Extending a lower bound as orbitals are added: 6 electrons in 5 orbitals of ketene with its C1–C2 bond stretched to 2.15 Å

Ketene (C₂H₂O, SMILES C=C=O, with its heavy atoms numbered from the left), with its C1–C2 bond stretched from 1.29 to 2.15 Å. It lies in the yz plane. Bond lengths in Å: C2–O 1.16. We keep 6 electrons in 5 localized RHF/cc-pVDZ orbitals, and freeze the other 16. Filled in the mean field: 1 = πx(C2–O), 2 = πy(C2–O), 3 = σ(C1–C2). Empty: 4 = πy*(C2–O), 5 = πx*(C2–O).

Let a_p and b_p remove an up and a down electron from orbital p, and E_pq = a_p†a_q + b_p†b_q. Then H = Σ h_pq E_pq + ½ Σ (pq|rs) (E_pq E_rs − δ_qr E_ps) is defined by these rounded integrals, with h_pq = h_qp and (pq|rs) = (qp|rs) = (rs|pq). Any others are set to zero. That can drop small repulsion integrals, apart from their mean field, which we add to h. With that and the rounding, this H is only a model of the active space. Energies are in millihartree.
h11 = −3148, h22 = −3141, h33 = −2659, h44 = −2632, h55 = −2564, h15 = 131, h24 = 135
(11|11) = 652, (11|22) = 591, (11|33) = 350, (11|44) = 489, (11|55) = 504, (22|22) = 642, (22|33) = 353, (22|44) = 523, (22|55) = 473, (33|33) = 617, (33|44) = 494, (33|55) = 489, (44|44) = 572, (44|55) = 512, (55|55) = 546
(12|12) = 28, (13|13) = 14, (14|14) = 13, (15|15) = 130, (23|23) = 15, (24|24) = 139, (25|25) = 12, (34|34) = 69, (35|35) = 66, (45|45) = 23
(11|15) = −115, (11|24) = −101, (22|15) = −94, (22|24) = −113, (33|15) = 96, (33|24) = 100, (44|15) = 14, (44|24) = 24, (55|15) = 27, (55|24) = 20
(12|14) = −9, (12|25) = −8, (12|45) = 16, (13|35) = 29, (14|25) = 13, (14|45) = 4, (15|24) = 109, (23|34) = 31, (25|45) = 5

We have numbered the empty orbitals roughly in order of falling occupation, from a preliminary diagonalization of the whole active space. We begin with orbitals 1 to 4, dropping every term of H that has another, and then bring back orbital 5. H, E₀, the operators and the sums over orbitals always refer to the orbitals kept so far.

E₀ is the lowest energy of this finite-basis H for 6 electrons with total spin 0. ⟨H⟩ is linear in the moments γ_pq = ⟨E_pq⟩ and Γ(pq|rs) = ⟨E_pq E_rs⟩ − δ_qr γ_ps, the spin-free one- and two-electron reduced density matrices (RDMs). As H is real, we can take the state to be real, with γ_pq = γ_qp and Γ(pq|rs) = Γ(rs|pq) = Γ(qp|sr). Minimizing ⟨H⟩ over all values of the moments that meet a chosen set of necessary conditions is a semidefinite program, and gives a lower bound (the variational 2-RDM method, or bootstrap).

Our operators are the excitations E_pq, the triplet excitations M_pq = √6 b_p†a_q, the singlet pairs S_pq = b_q a_p + b_p a_q, the triplet pairs T_pq = √6 a_q a_p, the hole pairs S† and T†, and c_p = √2 a_p and c†. The square roots only clear fractions. Averaging a state over all directions of its spin leaves γ and Γ unchanged, so we always do so, for trial states too. Then γ and Γ determine the averages of our operators' products. Normal ordering gives
⟨E_pq†E_rs⟩ = δ_pr γ_qs + Γ(qp|rs)
⟨M_pq†M_rs⟩ = 3δ_pr γ_qs − Γ(qp|rs) − 2Γ(qs|rp)
⟨S_pq†S_rs⟩ = Γ(pr|qs) + Γ(ps|qr)
⟨T_pq†T_rs⟩ = Γ(pr|qs) − Γ(ps|qr)
For holes, add 2δ_pq w_rs + 2δ_rs w_pq − δ_ps w_rq − δ_rq w_ps to each Γ(pq|rs), where w = δ − γ.

The N-representability conditions that we impose are:
- Sum rules, two for the number of electrons and one for the total spin: Σ γ_pp = 6, Σ_r Γ(pq|rr) = 5γ_pq and Σ_r Γ(pr|rq) = −γ_pq.
- Box bounds: 0 ≤ γ_pp ≤ 2, 0 ≤ Γ(pp|qq) ≤ 4, and any other γ is within ±1 and Γ within ±2.
- ⟨A†A⟩ ≥ 0 for each single operator A above.
- The square O†O has ⟨O†O⟩ ≥ 0 for every real combination O of the operators in a chosen basis, so that their moment matrix ⟨A†B⟩ is positive semidefinite. It has a block for each type of operator, and the constant 1 counts as type E. Complete blocks give the P (S, T), Q (S†, T†) and G (E, M) conditions. With only two holes, as at the start, Q alone would already be exact.

This H is small enough to diagonalize, so we do that first. To make a trial state, we take the main kets of the exact lowest state, and optimize and round their amplitudes. This trial state, which we don't normalize, gives an upper bound. In its kets, pq creates the singlet pair a_p†b_q† + a_q†b_p†, and pp creates a_p†b_p†.
ψ = 100|11 22 33⟩ − 14|11 33 44⟩ − 6|11 22 44⟩ + 3|11 24 33⟩
Its energy is U ≈ −10946.907, and its correlation energy, counted from its first ket, is 24. The orbitals hold 2.00, 1.96, 1.99 and 0.05 electrons. By the gap we mean U minus the lower bound, and by a gain or loss a rise or fall of the lower bound. We also solve with complete blocks beforehand, and use that bound and E₀ to judge our progress and decide when to stop.

We start with the operators that act only within orbitals {1, 3} or {2, 4}:
Complete blocks: c, c†
Block E: 1, E11, E13, E22, E24, E31, E33, E42, E44
Block M: M11, M13, M22, M24, M31, M33, M42, M44
Block S: all but S12, S14, S23 and S34
Block S†: all but S12†, S14†, S23† and S34†
Block T: T13, T24
Block T†: T13†, T24†
The bound is then −10947.055.

At each step we look for single operators or small groups that would rule out the current minimizer, and shortlist them, mainly by cheap estimates that use ψ. We try each candidate by solving again, and keep the one that raises the bound most per operator. Those that we show or work through are picked afterwards: the winner, and a sample that favours large gains and violations. Choices are made before rounding, and ties or very near ties are broken arbitrarily. Gains, losses and computed bounds follow from the rounded gaps, so a very small gain or loss shows as zero. Moments, matrix entries, weights and other diagnostics are each rounded from unrounded values, so they can disagree in the last digits, or show as zero when small. Numbers are computed in floating point unless they are called proved. Proved bounds are rounded outwards, and the windows between them come from the printed numbers, as do percentages. By the minimizer we mean the optimal moments, taken near their analytic centre if they aren't unique.

We add nothing here, and accept this gap against the 0.097 that complete blocks would leave. We try removing each operator in turn, and drop 25 that add little. We keep these, with a gap of 0.148:
Block E: 1, E22, E24, E33, E42, E44
Block M: M22, M24, M33, M42, M44
Block S†: S11†, S22†, S24†, S33†, S44†

The sum-of-squares certificate for the conditions that we chose, rounded to rational numbers and verified in exact arithmetic, proves E₀ ≥ −10947.055.

With the trial state, we have proved −10947.055 ≤ E₀ ≤ −10946.906, a window of 0.149, or 0.62% of ψ's correlation energy. Our earlier diagonalization gave E₀ ≈ −10947.003, so the lower bound is off by 0.052 and the upper by 0.097.

Now bring back orbital 5, πx*(C2–O). That can lower E₀, so the last lower bound need not hold.

As before, we first diagonalize H, solve with complete blocks, and make a trial state:
ψ = 100|11 22 33⟩ − 12|11 33 44⟩ − 10|22 33 55⟩ − 6|11 22 44⟩ − 6|11 22 55⟩ − 6|15 24 33⟩ + 3|11 24 33⟩ + 3|15 22 33⟩ + 2|12 33 45⟩ + 2|15 33 44⟩ + 2|24 33 55⟩ − |11 24 55⟩ − |15 22 44⟩ + |33 44 55⟩
Its energy is U ≈ −10991.932, and its correlation energy, counted from its first ket, is 69. The orbitals hold 1.96, 1.95, 1.99, 0.06 and 0.05 electrons, each rounded separately.

With the basis that we have, the bound is −14873.

The dual solution is a certificate: it writes ⟨H⟩ as the bound plus nonnegative terms, such as weighted squares. A term's slack is its value in ψ, so the slacks add up to the gap and show where the bound, or ψ, falls short. In a tight certificate, an operator's square can therefore have a large weight only if the operator nearly annihilates ψ. A certificate's split into squares isn't unique, so squares that we quote in different places can come from different splits.

No operator in the basis acts on the new orbital yet. So for as long as box bounds account for over 30% of the gap, we try whole classes of operators that do, and keep the class that gains most per operator if it closes at least a fifth of the gap. The gap is 3881.
Slack in each block or other part of the certificate, leaving out any that rounds to zero: box bounds 3835, single operators 20, E 14, S† 12.
The off-diagonal moments that lower the minimizer's energy most, relative to ψ, are Γ(15|42) = −2 (0.06 in ψ; coefficient 218 in ⟨H⟩, counting every term with this moment), Γ(11|15) = 2 (0.05 in ψ; coefficient −230 in ⟨H⟩) and Γ(15|33) = −2 (0.07 in ψ; coefficient 192 in ⟨H⟩).
add | gain
E15, E25, E35, E45 | 1773
E15, E25, E35, E45, E51, E52, E53, E54, E55 | 3303
E51, E52, E53, E54 | 1362
M15, M25, M35, M45 | 823
M15, M25, M35, M45, M51, M52, M53, M54, M55 | 1984
M51, M52, M53, M54 | 455
S15, S25, S35, S45, S55 | 303
S15†, S25†, S35†, S45†, S55† | 1430
T15, T25, T35, T45 | 0
T15†, T25†, T35†, T45† | 0
We keep E15, E25, E35 and E45.

The gap is 2108.
Off the diagonal, the energy is lowered most by Γ(11|15) = 2 (0.05 in ψ; coefficient −230 in ⟨H⟩), Γ(11|24) = 2 (0.09 in ψ; coefficient −202 in ⟨H⟩) and Γ(15|15) = −2 (−0.19 in ψ; coefficient 130 in ⟨H⟩).
add | gain
E51, E52, E53, E54 | 476
E51, E52, E53, E54, E55 | 1530
M15, M25, M35, M45 | 693
M15, M25, M35, M45, M51, M52, M53, M54, M55 | 1654
M51, M52, M53, M54 | 405
S15, S25, S35, S45, S55 | 681
S15†, S25†, S35†, S45†, S55† | 1438
T15, T25, T35, T45 | 193
T15†, T25†, T35†, T45† | 60
We keep E51, E52, E53, E54 and E55.

The gap is 578.
Slack by part: box bounds 544, single operators 6, E 21, S† 7.
Terms with most slack, taking at most one from each block: 58(2 + Γ(13|53)) has 116; 50(2 + Γ(13|35)) has 98.
Off the diagonal, the energy is lowered most by Γ(13|53) = −2 (0.00 in ψ; coefficient 58 in ⟨H⟩), Γ(13|35) = −2 (−0.03 in ψ; coefficient 58 in ⟨H⟩), Γ(12|54) = −2 (0.00 in ψ; coefficient 32 in ⟨H⟩) and Γ(12|45) = −2 (−0.04 in ψ; coefficient 32 in ⟨H⟩).
add | gain
M15, M25, M35, M45 | 259
M15, M25, M35, M45, M51, M52, M53, M54, M55 | 272
M51, M52, M53, M54 | 179
S15, S25, S35, S45, S55 | 0
S15†, S25†, S35†, S45†, S55† | 288
T15, T25, T35, T45 | 0
T15†, T25†, T35†, T45† | 0
We keep M15, M25, M35 and M45.

The gap is 319.
Terms with most slack: 58(2 + Γ(13|53)) has 116; 32(2 + Γ(12|54)) has 64; 26(2 + Γ(14|52)) has 52.
Off the diagonal, the energy is lowered most by Γ(13|53) = −2 (0.00 in ψ; coefficient 58 in ⟨H⟩), Γ(12|54) = −2 (0.00 in ψ; coefficient 32 in ⟨H⟩) and Γ(14|52) = −2 (0.00 in ψ; coefficient 26 in ⟨H⟩).
add | gain
M51, M52, M53, M54 | 12
M51, M52, M53, M54, M55 | 13
S15, S25, S35, S45, S55 | 0
S15†, S25†, S35†, S45†, S55† | 285
T15, T25, T35, T45 | 0
T15†, T25†, T35†, T45† | 0
We keep S15†, S25†, S35†, S45† and S55†.

The gap is 34.1.
Slack by part: box bounds 12.0, single operators 2.5, E 6.6, M 8.6, S† 4.4.
add | gain
M51, M52, M53, M54 | 8.1
M51, M52, M53, M54, M55 | 9.1
S15, S25, S35, S45, S55 | 0.0
T15, T25, T35, T45 | 0.0
T15†, T25†, T35†, T45† | 0.0
We keep M51, M52, M53 and M54.

We try the classes once more, but the one that gains most per operator would close less than a fifth of the gap, so we leave it out.

Step 1. The gap is 25.99. We try 21 candidates, and show 9.
(a) The minimizer has Γ(12|54) = −2 (0.00 in ψ; coefficient 32 in ⟨H⟩) and Γ(14|52) = 1.99 (0.00 in ψ; coefficient 26 in ⟨H⟩). For A = T15† and B = T24†,
⟨A†A⟩ = 6 − 3γ11 − 3γ55 + Γ(11|55) − Γ(15|51) = 0
⟨A†B⟩ = Γ(12|54) − Γ(14|52) = −3.99, ⟨B†B⟩ = 6 − 3γ22 − 3γ44 + Γ(22|44) − Γ(24|42) = 0
So O = A + B has ⟨O†O⟩ = −8.0, against less than 0.01 in ψ.
Adding T15† and T24† would constrain Γ(12|54), whose box-bound term has slack 12.0. They gain 11.95.
(b) The minimizer has Γ(12|54) = −2 (0.00 in ψ; coefficient 32 in ⟨H⟩), γ22 = 1.93, γ55 = 0.08, Γ(12|21) = −1.87 and Γ(45|54) = −0.02. For O = E12 + E45,
⟨O†O⟩ = [γ22 + Γ(12|21)] + [γ55 + Γ(45|54)] + 2Γ(12|54) = 0.06 + 0.06 − 4.00 = −3.88, against 0.09 in ψ.
Adding E12 would constrain Γ(12|54), whose box-bound term has slack 12.0. It gains 14.17.
Gains from other candidates: E14 → 12.57; E21 → 14.06; E41 → 1.24; M14 → 13.41; M41 → 0.90; S15 and S44 → 0.65; T15 and T24 → 11.85.
We keep E12, which moves an electron from πy(C2–O) to πx(C2–O). Since E12 puts an electron into the nearly full πx(C2–O), it nearly annihilates ψ, and its square averages to only 0.040 there. The new certificate has E12 in the square of E12 + 0.87 E54 − 0.17 E25 + 0.05 E45, with weight 57, and its cross terms with E12 supply 6.0 of the coefficient 32 of Γ(12|54) in ⟨H⟩.

In tables, O combines the new operators, and perhaps some already in the basis, so that its square has a negative average at the minimizer.

Step 2. The gap is 11.82. We try 22 candidates, and show 6.
Terms with most slack: the square of E24 + 0.99 E15 + 0.78 E33 − 1.69 + … with weight 175 has 2.7; the square of S33† + 0.31 S11† + 0.18 S22† + 0.17 S24† + … with weight 100 has 2.2.
add | O | ⟨O†O⟩ | in ψ | gain
E14 | E14 + 0.8 E45 | −0.17 | 0.033 | 1.77
M14 | M14 − M45 | −0.63 | 0.14 | 0.79
M41 | M25 − 0.1 M41 | −0.040 | 0.0091 | 0.85
M55 | M15 − 0.4 M55 − 0.3 M44 − 0.1 M51 | −0.013 | 0.0058 | 0.75
S12† | S12† + 0.1 S45† | −0.036 | 0.0020 | 2.31
T12†, T45† | T12† − 0.1 T45† | −0.022 | 0.015 | 0.98
We keep S12†, which puts a singlet pair into πx(C2–O) and πy(C2–O). To see why S12† and S45† go together, note that S12†|15 24 33⟩ = S45†|11 22 33⟩ and S12†|12 33 45⟩ = −2 S45†|11 22 33⟩. In ψ, |15 24 33⟩, |12 33 45⟩ and |11 22 33⟩ have amplitudes −6, 2 and 100, so they cancel in S12† + 0.1 S45†. Its square averages to 0.0020 in ψ, against 0.021 for S12† alone. The new certificate has S12† in the square of S12† − 0.19 S25† + 0.11 S45†, with weight 80, and its cross terms with S12† supply −30 of the coefficient −188 of Γ(15|22) in ⟨H⟩.

Step 3. The gap is 9.51. We try 21 candidates, and show 9.
Slack by part: single operators 1.2, E 4.5, M 0.4, S† 3.4.
(a) The minimizer has Γ(14|54) = −0.16 (0.00 in ψ; coefficient 8 in ⟨H⟩), γ44 = 0.07, γ55 = 0.07, Γ(11|44) = 0.08, Γ(14|41) = −0.07, Γ(44|55) = 0.09 and Γ(45|54) = −0.01. For O = M45 − 0.9 M14,
⟨O†O⟩ = [3γ55 − 2Γ(44|55) − Γ(45|54)] + 0.81[3γ44 − 2Γ(11|44) − Γ(14|41)] + 5.4Γ(14|54) = 0.04 + 0.10 − 0.86 = −0.72, against 0.13 in ψ.
Adding M14 gains 0.77.
(b) The minimizer has Γ(11|55) = 0.06, Γ(15|51) = 0.01 and Γ(44|44) = 0.04. For O = S15 + S44,
⟨O†O⟩ = [Γ(11|55) + Γ(15|51)] + 2Γ(44|44) + 4Γ(14|54) = 0.07 + 0.08 − 0.64 = −0.49, against 0.12 in ψ.
Adding S15 and S44 gains 0.55.
(c) The minimizer has Γ(12|41) = −0.01 (−0.04 in ψ; coefficient −18 in ⟨H⟩) and Γ(11|22) = 3.800 (3.835 in ψ). For A = S14† and B = S12†,
⟨A†A⟩ = 2 − γ11 − γ44 + Γ(11|44) + Γ(14|41) = 0.000
⟨A†B⟩ = −γ24 + Γ(11|24) + Γ(12|41) = 0.038, ⟨B†B⟩ = 2 − γ11 − γ22 + Γ(11|22) + Γ(12|21) = 0.03
So O = A − 0.7B has ⟨O†O⟩ = −0.039, against 0.020 in ψ.
Adding S14† gains 1.26.
Gains from other candidates: E14 → 1.75; E41 → 0.35; M41 → 0.06; M55 → 1.13; T12†, T14† and T25† → 0.72; T14† and T25† → 0.49.
We keep E14, which moves an electron from πy*(C2–O) to πx(C2–O). Since E14 puts an electron into the nearly full πx(C2–O), it nearly annihilates ψ, and its square averages to only 0.0049 there. The new certificate has E14 in the square of E14 − 0.25 E54 − 0.2 E12 + 0.13 E25 + …, with weight 62, and its cross terms with E14 supply 16 of the coefficient 26 of Γ(14|52) in ⟨H⟩.

Step 4. The gap is 7.76. We try 17 candidates, and show 8.
Terms with most slack: the square of S33† + 0.34 S11† + 0.19 S22† + 0.13 S55† + … with weight 130 has 2.1; the square of E24 + 0.98 E15 + 0.8 E33 − 1.8 + … with weight 178 has 1.9.
(a) The minimizer has Γ(14|41) = −0.068 (−0.053 in ψ; coefficient 13 in ⟨H⟩) and Γ(15|42) = 0.073 (0.063 in ψ; coefficient 218 in ⟨H⟩). For A = S14† and B = S25†,
⟨A†A⟩ = 2 − γ11 − γ44 + Γ(11|44) + Γ(14|41) = 0
⟨A†B⟩ = Γ(12|45) + Γ(15|42) = 0.017, ⟨B†B⟩ = 2 − γ22 − γ55 + Γ(22|55) + Γ(25|52) = 0.015
So O = A − 0.7B has ⟨O†O⟩ = −0.016, against 0.014 in ψ.
Adding S14† gains 0.66.
(b) The minimizer has Γ(44|55) = 0.088 (0.02 in ψ), γ11 = 1.948, γ55 = 0.065, Γ(11|22) = 3.805, Γ(12|21) = −1.883, Γ(12|45) = −0.056, Γ(15|42) = 0.073 and Γ(45|54) = −0.011. For O = M45 + 0.6 M21,
⟨O†O⟩ = [3γ55 − 2Γ(44|55) − Γ(45|54)] + 0.36[3γ11 − 2Γ(11|22) − Γ(12|21)] − 1.2[Γ(12|45) + 2Γ(15|42)] = 0.030 + 0.042 − 0.108 = −0.036, against 0.046 in ψ.
Adding M21 gains 0.59.
Gains from other candidates: E21 → 0.40; M11 → 0.37; M12 → 0.12; S11, S33 and S55 → 0.25; T14† and T25† → 0.61; T15† and T24† → 0.37.
We keep S14†, which puts a singlet pair into πx(C2–O) and πy*(C2–O). The new certificate has S14† in the square of S14† − 0.63 S12† − 0.62 S25† − 0.07 S45†, with weight 37, and its cross terms with S14† supply −47 of the coefficient −202 of Γ(11|24) in ⟨H⟩.

Step 5. The gap is 7.10. We try 21 candidates, and show 10.
Slack by part: single operators 1.1, E 3.2, M 0.1, S† 2.7.
(a) The minimizer has Γ(12|54) = −0.04 (0.00 in ψ; coefficient 32 in ⟨H⟩) and γ55 = 0.066 (0.050 in ψ). For A = T15† and B = T24†,
⟨A†A⟩ = 6 − 3γ11 − 3γ55 + Γ(11|55) − Γ(15|51) = 0
⟨A†B⟩ = Γ(12|54) − Γ(14|52) = −0.036, ⟨B†B⟩ = 6 − 3γ22 − 3γ44 + Γ(22|44) − Γ(24|42) = 0
So O = A + B has ⟨O†O⟩ = −0.072, against 0.0045 in ψ.
Adding T15† and T24† gains 0.25.
(b) The minimizer has Γ(12|54) = −0.04 (0.00 in ψ; coefficient 32 in ⟨H⟩) and Γ(12|45) = −0.060 (−0.044 in ψ; coefficient 32 in ⟨H⟩). For A = E12, B = E21, C = E45 and D = E54,
⟨A†A⟩ = γ22 + Γ(12|21) = 0.066
⟨A†B⟩ = Γ(12|12) = 0.009, ⟨B†B⟩ = γ11 + Γ(12|21) = 0.069
⟨A†C⟩ = Γ(12|54) = −0.037, ⟨B†C⟩ = Γ(12|45) = −0.060, ⟨C†C⟩ = γ55 + Γ(45|54) = 0.057
⟨A†D⟩ = Γ(12|45) = −0.060, ⟨B†D⟩ = Γ(12|54) = −0.037, ⟨C†D⟩ = Γ(45|45) = 0.017, ⟨D†D⟩ = γ44 + Γ(45|54) = 0.061
So O = A + B + C + 0.9D has ⟨O†O⟩ = −0.079, against 0.027 in ψ.
Adding E21 gains 0.36.
Gains from other candidates: M11 → 0.02; M14 and M21 → 0.23; M14 and M41 → 0.05; M21 → 0.20; M55 → 0.02; S11, S33 and S55 → 0.04; T12† and T25† → 0.04; T12† and T45† → 0.48.
We keep E21, which moves an electron from πx(C2–O) to πy(C2–O).

With 27 operators added, the gap is 6.74. We stop here, and accept this gap against the 3.86 that complete blocks would leave. We try removing each operator in turn, and drop 12 that add little. We keep these, with a gap of 6.94:
Block E: all but E11, E13, E23, E31, E32, E34, E35, E41, E43, E52 and E53
Block M: M15, M24, M33, M42, M51
Block S†: all but S13†, S23†, S34† and S35†

The sum-of-squares certificate for the conditions that we chose, rounded to rational numbers and verified in exact arithmetic, proves E₀ ≥ −10998.88. These are some of its main squares:
weight | operator | slack
247 | E24 + 0.56 E33 + 0.46 E15 − 1.2 + … | 1.3
189 | E15 + 0.38 E33 + 0.25 E44 − 0.87 + … | 0.6
187 | S33† + 0.09 S44† + 0.09 S55† + 0.08 S24† + … | 1.2
84 | S11† − 0.33 S15† + 0.11 S55† − 0.09 S24† + … | 0.5
79 | S22† − 0.34 S24† + 0.12 S44† − 0.07 S15† + … | 0.4
Note that S33†|11 22 44⟩ = S44†|11 22 33⟩. These kets have amplitudes −6 and 100 in ψ, so they cancel in S33† + 0.06 S44†. Its square averages to 0.015 in ψ, against 0.029 for S33† alone.

With the trial state, we have proved −10998.88 ≤ E₀ ≤ −10991.93, a window of 6.95, or 10% of ψ's correlation energy. Our earlier diagonalization gave E₀ ≈ −10992.63, so the lower bound is off by 6.25 and the upper by 0.70.

Here is a summary, with the gaps that complete blocks would leave, alone and with the T1 and T2 conditions (⟨O†O + OO†⟩ ≥ 0 for every cubic O):
orbitals | operators kept | gap | with P, Q and G | with T1 and T2 too
4 | 16 | 0.148 | 0.097 | 0.097
5 | 31 | 6.94 | 3.86 | 0.886